Casimir bounds for Cr₈ as an 8-site fragment of the triangular lattice

All 8 sites are Cr³⁺ (s = 3/2). H = Σ J Sᵢ·Sⱼ over 11 bonds (model values, cm⁻¹):
J = 6 on 1–2, 1–3, 2–3, 2–5, 3–4, 3–5, 3–6, 4–6, 5–6, 6–7, 7–8
Bound E₀, the lowest of its 65,536 energies, by splitting H into solvable pieces.

Bounds are rounded outwards (lower ones down, upper ones up). Gaps, the slack and its shares come from the printed numbers.

If H is a sum of pieces, E₀ is at least the sum of their lowest eigenvalues. S(A) sums the spins on the sites A, so S(A)² = Σ s(s+1) + 2Σ Sᵢ·Sⱼ. Two such spins of sizes a and b, coupled to c (written a ⊗ b → c), have S(A)·S(B) = [c(c+1) − a(a+1) − b(b+1)]/2.

Minimizing each bond, E₀ ≥ −11×6×(3/2)×(3/2 + 1) = −247.5. That would need S₃·S(1,2,4,5,6) = −5×3.75 = −18.75, below its minimum −12.75.

A star is a site with some of its neighbours. A linear program shares the couplings among stars:
  6 S₃·S(1,2,4,5) ≥ −6×(3/2)×(6 + 1) = −63
  6 S₆·S(3,4,5,7) ≥ −6×(3/2)×(6 + 1) = −63
  6 S₂·S(1,5) ≥ −6×(3/2)×(3 + 1) = −36
  6 S₇·S₈ ≥ −6×(3/2)×(3/2 + 1) = −22.5
So E₀ ≥ −63 − 63 − 36 − 22.5 = −184.5. No weights do better: ⟨Sᵢ·Sⱼ⟩ = −3.75 on 1–2, 3–4, 5–6, 7–8; −2.25 on 1–3, 2–3, 2–5, 3–5, 3–6, 4–6, 6–7 obeys all such inequalities at this energy. But it makes S(1,2,3)² = 11.25 + 2×(−3.75 − 2×2.25) = −5.25, below its minimum 0.75.

Adding triangles:
  6 S₅·S(2,3,6) ≥ −6×(3/2)×(9/2 + 1) = −49.5
  3 S(1,2,3)² ≥ 3×(1/2)×(3/2) = 2.25
  3 S(3,4,6)² ≥ 3×(1/2)×(3/2) = 2.25
  6 S₇·S(6,8) ≥ −6×(3/2)×(3 + 1) = −36
Subtract the squares' s(s+1) terms, 18×3.75 = 67.5. So E₀ ≥ −49.5 + 2.25 + 2.25 − 36 − 67.5 = −148.5. Bicliques such as S(1,5)·S(2,3) gain nothing.

S(A)², S(B)² and S(A)·S(B) commute, so mixed pieces are solvable too, bonded or not:
  1.4 S(1,5)·S(3,4,6) − 0.7 S(1,5)² + 2.3 S(3,4,6)² is least at 3 ⊗ 1/2 → 5/2: 1.4×(−2) − 0.7×12 + 2.3×0.75 = −9.475
  1.4 S(4,5)·S(1,2,3) − 0.7 S(4,5)² + 2.3 S(1,2,3)² is least at 3 ⊗ 1/2 → 5/2: 1.4×(−2) − 0.7×12 + 2.3×0.75 = −9.475
  −1.4 S₁·S(4,5,6) + 0.7 S(4,5,6)² is least at 3/2 ⊗ 3/2 → 3: −1.4×2.25 + 0.7×3.75 = −0.525
  −1.4 S₄·S(1,2,5) + 0.7 S(1,2,5)² is least at 3/2 ⊗ 3/2 → 3: −1.4×2.25 + 0.7×3.75 = −0.525
  3.2 S₅·S(2,3,6) + 0.7 S(2,3,6)² is least at 3/2 ⊗ 5/2 → 1: 3.2×(−5.25) + 0.7×8.75 = −10.675
  6 S₇·S(6,8) ≥ −6×(3/2)×(3 + 1) = −36
  −1.4 S₂·S₆ ≥ −1.4×(3/2)×(3/2) = −3.15
Pairs in several pieces get their full J: 4.6 + 1.4 = 6 on 1–2, 1–3, 2–3, 3–4, 3–6, 4–6; 2×1.4 − 2×1.4 = 0 on 1–4, 1–5, 4–5; 1.4 − 1.4 = 0 on 1–6, 2–4, 2–6; 3.2 + 2×1.4 = 6 on 2–5, 3–5, 5–6. Subtract the squares' s(s+1) terms, 17.3×3.75 = 64.875. So E₀ ≥ −9.475 − 9.475 − 0.525 − 0.525 − 10.675 − 36 − 3.15 − 64.875 = −134.7.

Any state's mean energy bounds E₀ from above. A collinear state with 2, 3, 6, 8 down frustrates 2–3, 3–6 and gives −9×13.5 + 2×13.5 = −94.5. In a coupled state Sᵢ acts as gᵢS(A) (projection theorem), with g = 1 at first. Joining A to B adds the energy K times the product S(A)·S(B), where K = Σ J gᵢgⱼ over the bonds between them:
  Align S(1,5) to 3: g = 1/2.
  Align S(6,8) to 3: g = 1/2.
  S(6,8) with S₇, 3 ⊗ 3/2 → 3/2: product (3.75 − 12 − 3.75)/2 = −6, K = 2×6×(1/2) = 6, energy −36; g scales by (12 − 6)/3.75 = 8/5 and −3/5.
  S(1,5) with S₂, 3 ⊗ 3/2 → 3/2: product (3.75 − 12 − 3.75)/2 = −6, K = 2×6×(1/2) = 6, energy −36; g scales by (12 − 6)/3.75 = 8/5 and −3/5.
  S₃ with S(6,7,8), 3/2 ⊗ 3/2 → 3: product (12 − 3.75 − 3.75)/2 = 2.25, K = 6×(4/5) = 4.8, energy 10.8; g scales by 1/2 and 1/2.
  S(1,2,5) with S(3,6,7,8), 3/2 ⊗ 3 → 3/2: product (3.75 − 3.75 − 12)/2 = −6, K = 2×6×(1/2)×(4/5) + 6×(−3/5)×(1/2) + 6×(2/5)×(4/5) = 4.92, energy −29.52; g scales by (3.75 − 6)/3.75 = −3/5 and 8/5.
  S(1,2,3,5,6,7,8) with S₄, 3/2 ⊗ 3/2 → 0: product (0 − 3.75 − 3.75)/2 = −3.75, K = 6×(4/5) + 6×(16/25) = 8.64, energy −32.4.
So E₀ ≤ −2×36 + 10.8 − 29.52 − 32.4 = −123.12, with S = 0.

method | certified E₀ | relative gap to −125.95
11 bonds | ≥ −247.50 | 96.5%
+ 48 stars | ≥ −184.50 | 46%
+ 4 triangles | ≥ −148.50 | 18%
+ 3 bicliques | ≥ −148.50 | 18%
7 pieces as above | ≥ −134.70 | 6.9%
best mixed pieces found (0.3 s) | ≥ −131.55 | 4.4%
SDP, ⟨O†O⟩ ≥ 0 for O linear in the spins (28 moments, <0.1 s) | ≥ −160.12 | 27%
SDP, O quadratic (434 moments, 0.2 s) | ≥ −126.74 | 0.63%
collinear | ≤ −94.50 | 25%
coupled | ≤ −123.12 | 2.2%
matrix-product state (43 multiplets kept, S = 0, 0.5 s) | ≤ −125.95 | 0

Uncertified ⟨Sᵢ·Sⱼ⟩ in the matrix-product state (coupled state in brackets): −3.06 (−3.00) on 1–2, −2.72 (−2.40) on 1–3, 2.04 (1.80) on 2–3, −2.80 (−3.00) on 2–5, −2.77 (−3.00) on 3–4, −2.43 (−2.40) on 3–5, 1.74 (1.80) on 3–6, −2.70 (−2.40) on 4–6, −2.44 (−1.92) on 5–6, −2.61 (−3.00) on 6–7, −3.25 (−3.00) on 7–8. The last split's slack, −125.95 + 134.7 = 8.75, divides among its pieces by how far their means in that state (from unrounded correlations) exceed their minima:
piece | mean | minimum | share
1.4 S(1,5)·S(3,4,6) − 0.7 S(1,5)² + 2.3 S(3,4,6)² | −6.84 | −9.475 | 30%
1.4 S(4,5)·S(1,2,3) − 0.7 S(4,5)² + 2.3 S(1,2,3)² | −7.6 | −9.475 | 21%
3.2 S₅·S(2,3,6) + 0.7 S(2,3,6)² | −9.0 | −10.675 | 19%
6 S₇·S(6,8) | −35.14 | −36 | 10%
−1.4 S₂·S₆ | −2.36 | −3.15 | 9%
−1.4 S₁·S(4,5,6) + 0.7 S(4,5,6)² | 0.20 | −0.525 | 8%
−1.4 S₄·S(1,2,5) + 0.7 S(1,2,5)² | −0.34 | −0.525 | 2%
Rounding makes the shares total 99%.